The hyperfine ground state of an organic triplet with 9 nuclei

A spin 1, S₁, has H = Σ A S₁·I (model values, MHz) with 2 × ¹³C (I = 1/2, A = 24), 1 × ¹⁴N (I = 1, A = 4), 2 × ¹H (I = 1/2, A = 1) and 4 × ¹H (I = 1/2, A = −20). Bound the lowest energy E₀.

Bounds are rounded outwards (lower ones down, upper ones up), term by term in the sums for δ. Errors come from the printed bounds.

E₀ is at least the sum of the minima of H's parts, and for spins a ≤ b a dot product lies between −a(b+1) and ab. Nucleus by nucleus, E₀ ≥ −2×24×(1/2)×(1 + 1) − 4×1×(1 + 1) − 2×1×(1/2)×(1 + 1) − 4×20×1×(1/2) = −98.

Call the groups' total spins S₂ to S₅. A star of bonds has no sign problem, so by Perron–Frobenius the ground state has each at its largest size, K = 2×1/2 = 1 for S₂, 1 for S₃, 2×1/2 = 1 for S₄ and 4×1/2 = 2 for S₅. Lieb–Mattis gives its total spin, S = |1 + 1 + 1 − 2 − 1| = 0. The collinear state gives E₀ ≤ −1×(24×1 + 4×1 + 1×1 + 20×2) = −69, and group by group E₀ ≥ −24×1×(1 + 1) − 4×1×(1 + 1) − 1×1×(1 + 1) − 20×1×2 = −98.

Slice the couplings into nested layers, each with one coupling to a sum of spins S(…):
  20 S₁·S₂ ≥ −20×1×(1 + 1) = −40
  3 S₁·S(2,3) ≥ −3×1×(2 + 1) = −9
  S₁·S(2,3,4) ≥ −1×1×(3 + 1) = −4
  −20 S₁·S₅ ≥ −20×1×2 = −40
So E₀ ≥ −93.

The negative couplings give at least −40, and the positive ones can be treated better. Split S₁ into 2 spins 1/2, and minimize each alone. For spin 1/2 and A > 0 the ground state has every group up and the central spin down, mixed with single flip-flops. Its energy is −ΣAK/2 − δ, where the secular equation reads δ = Σ A²K/(2ΣAK + 2δ − A). Here 2ΣAK = 58 and A²K = 24²×1 = 576, 4²×1 = 16, 1²×1 = 1. The right side falls with δ, so upper and lower bounds alternate, starting from half the largest A:
  δ ≤ 12 gives δ ≥ 576/58 + 16/78 + 1/81 ≥ 9.93 + 0.2 + 0.01 = 10.14
  δ ≥ 10.14 gives δ ≤ 576/54.28 + 16/74.28 + 1/77.28 ≤ 10.62 + 0.22 + 0.02 = 10.86
  δ ≤ 10.86 gives δ ≥ 576/55.72 + 16/75.72 + 1/78.72 ≥ 10.337 + 0.211 + 0.012 = 10.56
  δ ≥ 10.56 gives δ ≤ 576/55.12 + 16/75.12 + 1/78.12 ≤ 10.45 + 0.213 + 0.013 = 10.676
So E₀ ≥ −40 − 2×(58/4 + 10.676) = −90.352.

From above, couple spins of sizes a and b to c (a ⊗ b → c), step by step. In a coupled state Sᵢ acts as gᵢS(X) (projection theorem), with g = 1 at first. Joining X to Y adds the energy G times the product S(X)·S(Y), where G = Σ A gᵢgⱼ over the bonds between them:
  Align S(1,5) to 3: g = 1/3 for spin 1 and 2/3 for spin 2, inner bonds −20×2 = −40.
  Align S(2,3,4) to 3: g = 1/3.
  S(1,5) with S(2,3,4), 3 ⊗ 3 → 0: product (0 − 12 − 12)/2 = −12, G = 24×(1/3)×(1/3) + 4×(1/3)×(1/3) + 1×(1/3)×(1/3) = 29/9, energy −116/3.
So E₀ ≤ −40 − 116/3 = −236/3, with S = 0.

Diagonalizing 71 states certifies −81.879 ≤ E₀ ≤ −81.878 MHz. Measured from the upper end, and relative to the 12.878 that it gains below the collinear state, the errors are 125% for nuclei, 125% for groups, 86% for layers, 66% for δ and 25% for the coupled state.